Two unequal rooms joined by two doors

The hard box 0 < x < 10, 0 < y < 8 has a thin hard wall at x = 7, open for 0 < y < 1 and 6 < y < 8. Bound the lowest levels of the continuum −∇².

Bounds, including those on the lowest level's shift, are rounded outwards (lower ones down, upper ones up). Gaps, percentages and the shift come from the printed numbers.

Without the wall, the first levels are 41π²/1600 = 0.2529 and 89π²/1600 = 0.5490. With the doors shut, the first is 113π²/3136 = 0.355633. At energy E, the mode sin qy with q = mπ/8 has κ = √(q² − E), and with unit value at the wall and zero at both ends, its slope drops there by D = κ(coth 7κ + coth 3κ).

Weinstein's method lowers the levels by relaxing ψ = 0 on the wall to the single condition ∫gψ dy = 0. Take g = 1 on (1, 1.25), 5 on (1.25, 5.75) and 12 on (5.75, 6), so that G = ∫g sin qy dy = [cos(q) + 4 cos(5q/4) + 7 cos(23q/4) − 12 cos(6q)]/q. At E = 0.353:

m | κ | D | G | G²/D ≤
1 | 0.44585584i | −21.533 | 21.6351 | −21.73
2 | 0.51366 | 1.0775 | 1.9910 | 3.68
3 | 1.017 | 2.039 | −1.305 | 0.84
4 | 1.4541 | 2.909 | 2.548 | 2.24
5 | 1.8714 | 3.743 | −5.0563 | 6.84
6 | 2.280 | 4.560 | −0.315 | 0.03
7 | 2.684 | 5.368 | −1.176 | 0.26
8 | 3.085 | 6.170 | −3.463 | 1.95
9 | 3.484 | 6.968 | 2.005 | 0.58
10 | 3.882 | 7.764 | −1.463 | 0.28

The later terms add at most 3.87, for a total of at most −1.16. A negative total means that the constraint removes the one level below E, so λ₁ ≥ 0.353. From above, let ψ solve −∇²ψ = Eψ in each room. Across the doors it is piecewise linear, with 0 at the ends and 1 at 0.5, 6 at 6.5 and 5 at 7. Its transform is F = [4 sin(q/2) − 2 sin(q) − 12 sin(6q) + 14 sin(13q/2) + 3 sin(7q)]/q². At E = 0.355:

m | κ | D | F | F²D ≤
1 | 0.4480931i | −90.59 | 2.9553 | −791.1
2 | 0.5117 | 1.074 | −4.765 | 24.4
3 | 1.016 | 2.037 | 6.046 | 74.5
4 | 1.4534 | 2.907 | −4.892 | 69.6
5 | 1.871 | 3.742 | 4.012 | 60.3
6 | 2.2796 | 4.559 | −1.168 | 6.3
7 | 2.6835 | 5.367 | 0.152 | 0.2
8 | 3.0846 | 6.169 | 1.824 | 20.6
9 | 3.4837 | 6.967 | −1.328 | 12.3
10 | 3.8815 | 7.763 | 1.594 | 19.8

The later terms add at most 29.8, for a total of at most −473.3. This has the sign of ∫|∇ψ|² − Eψ², so λ₁ ≤ 0.355. With several functions of each kind the sums become matrices, whose negative eigenvalues count the levels. The first row below starts afresh, with a constant g on each piece of wall and a single hat function in each door, and later rows subdivide these, most finely near the wall's tips.

functions g, ψ | λ₁ | λ₂ | λ₃ | λ₄ | λ₁'s gap/shift | time
1, 2 | 0.3519 to 0.3545 | 0.709 to 0.814 | 0.928 to 0.954 | 1.02 to 1.23 | 139% | 70 ms
6, 5 | 0.35357 to 0.35390 | 0.8092 to 0.8116 | 0.9488 to 0.9507 | 1.208 to 1.216 | 18% | 90 ms
12, 11 | 0.353720 to 0.353791 | 0.8106 to 0.8112 | 0.9496 to 0.9501 | 1.211 to 1.214 | 3.8% | 0.1 s
24, 25 | 0.3537533 to 0.3537607 | 0.8109 to 0.8111 | 0.9498 to 0.9499 | 1.212 to 1.213 | 0.40% | 0.2 s

The shift of λ₁ from the shut room is 0.001872 to 0.001880, and the table divides by the first. That is 1.8% of what removing the wall would give, with 38% of it open.